A particle in a wavy disc with the harmonics 1, 2 and 4

A hard wall follows (ρ cos t, ρ sin t), with ρ = 1 + 0.2 cos t + 0.1 cos 2t − 0.05 cos 4t. Bound the lowest eigenvalue λ of the continuum −∇² inside.

Bounds, including those on the sums u and v, are rounded outwards (lower ones down, upper ones up). Percentages come from the printed bounds.

The area is 1.02625π, so Faber–Krahn gives λ ≥ 5.635. In polar coordinates, these two sums solve −∇²ψ = k²ψ exactly, for k = 2.38 and 2.43:

u = J₀(2.38r) + 0.47 J₁(2.38r) cos θ + 0.37 J₂(2.38r) cos 2θ + 0.06 J₃(2.38r) cos 3θ − 1.3 J₄(2.38r) cos 4θ + 1.4 J₅(2.38r) cos 5θ + 3.3 J₆(2.38r) cos 6θ − 14 J₇(2.38r) cos 7θ
v = J₀(2.43r) + 0.49 J₁(2.43r) cos θ + 0.39 J₂(2.43r) cos 2θ + 0.05 J₃(2.43r) cos 3θ − 1.2 J₄(2.43r) cos 4θ + 1.4 J₅(2.43r) cos 5θ + 2.7 J₆(2.43r) cos 6θ − 12 J₇(2.43r) cos 7θ

Along the part of the wall that symmetry doesn't repeat, with each term rounded to three decimals and left out if that gives zero:

t | r | u on the wall | v on the wall
0° | 1.250 | −0.251 + 0.164 + 0.180 + 0.018 − 0.167 + 0.058 + 0.036 − 0.034 = 0.004 | −0.273 + 0.159 + 0.190 + 0.016 − 0.164 + 0.063 + 0.033 − 0.033 = −0.009
15° | 1.255 | −0.255 + 0.156 + 0.156 + 0.013 − 0.085 + 0.015 + 0.009 = 0.009 | −0.276 + 0.152 + 0.164 + 0.011 − 0.083 + 0.017 + 0.009 = −0.006
30° | 1.248 | −0.250 + 0.142 + 0.090 + 0.083 − 0.050 − 0.036 + 0.029 = 0.008 | −0.271 + 0.139 + 0.095 + 0.082 − 0.055 − 0.033 + 0.028 = −0.015
45° | 1.191 | −0.199 + 0.132 − 0.012 + 0.144 − 0.034 − 0.018 = 0.013 | −0.222 + 0.131 − 0.010 + 0.142 − 0.037 − 0.017 = −0.013
60° | 1.075 | −0.077 + 0.113 − 0.084 − 0.014 + 0.052 + 0.015 + 0.016 − 0.006 = 0.015 | −0.103 + 0.115 − 0.090 − 0.012 + 0.051 + 0.017 + 0.015 − 0.006 = −0.013
75° | 0.940 | 0.090 + 0.067 − 0.129 − 0.007 − 0.033 + 0.016 + 0.005 = 0.009 | 0.064 + 0.069 − 0.139 − 0.006 − 0.033 + 0.018 + 0.005 = −0.022
90° | 0.850 | 0.211 − 0.132 − 0.046 − 0.004 = 0.029 | 0.186 − 0.143 − 0.046 − 0.004 = −0.007
105° | 0.837 | 0.229 − 0.070 − 0.112 + 0.005 − 0.022 − 0.009 − 0.002 = 0.019 | 0.205 − 0.073 − 0.122 + 0.005 − 0.022 − 0.010 − 0.002 = −0.019
120° | 0.875 | 0.177 − 0.134 − 0.069 + 0.009 + 0.026 − 0.006 + 0.005 + 0.002 = 0.010 | 0.152 − 0.139 − 0.074 + 0.007 + 0.025 − 0.007 + 0.005 + 0.002 = −0.029
135° | 0.909 | 0.131 − 0.186 + 0.007 + 0.058 + 0.010 + 0.003 = 0.023 | 0.106 − 0.192 + 0.006 + 0.058 + 0.011 + 0.003 = −0.008
150° | 0.902 | 0.140 − 0.229 + 0.071 + 0.028 + 0.012 − 0.006 − 0.003 = 0.013 | 0.115 − 0.236 + 0.077 + 0.028 + 0.013 − 0.005 − 0.003 = −0.011
165° | 0.868 | 0.186 − 0.259 + 0.118 − 0.006 − 0.025 − 0.003 − 0.001 = 0.010 | 0.161 − 0.268 + 0.127 − 0.005 − 0.025 − 0.003 − 0.001 = −0.014
180° | 0.850 | 0.211 − 0.270 + 0.132 − 0.008 − 0.046 − 0.010 + 0.004 + 0.003 = 0.016 | 0.186 − 0.280 + 0.143 − 0.007 − 0.046 − 0.011 + 0.004 + 0.003 = −0.008

A fine grid with a bound on the second derivative proves u ≥ 0.0031 and v ≤ −0.0059 on the whole wall. As v(0) = 1, a nodal domain of v lies inside, so λ ≤ 2.43² = 5.9049. If u were negative somewhere inside, that nodal domain would have the level 2.38², and so by Faber–Krahn an area of at least 1.020π. For r ≤ 0.1, |Jₘ(x)| ≤ (x/2)ᵐ/m! gives u ≥ J₀(0.238) − 0.059 > 0. The remaining area 1.01625π is too small. So u is positive, and by Barta λ ≥ 2.38² = 5.6644. Linear programs for the coefficients, which must leave a margin for the gaps in the grid, give:

highest order | lower | upper | gap/upper | time
0 | 3.66 | 8.34 | 56% | 0.2 s
1 | 4.87 | 8.01 | 39% | 0.3 s
2 | 5.15 | 6.41 | 20% | 0.3 s
4 | 5.53 | 6.05 | 8.6% | 0.4 s
7 | 5.72 | 5.85 | 2.2% | 0.7 s
11 | 5.762 | 5.803 | 0.71% | 1.0 s
17 | 5.7778 | 5.7871 | 0.16% | 1.5 s

The best lower bound, 5.7778, beats Faber–Krahn by 2.5%.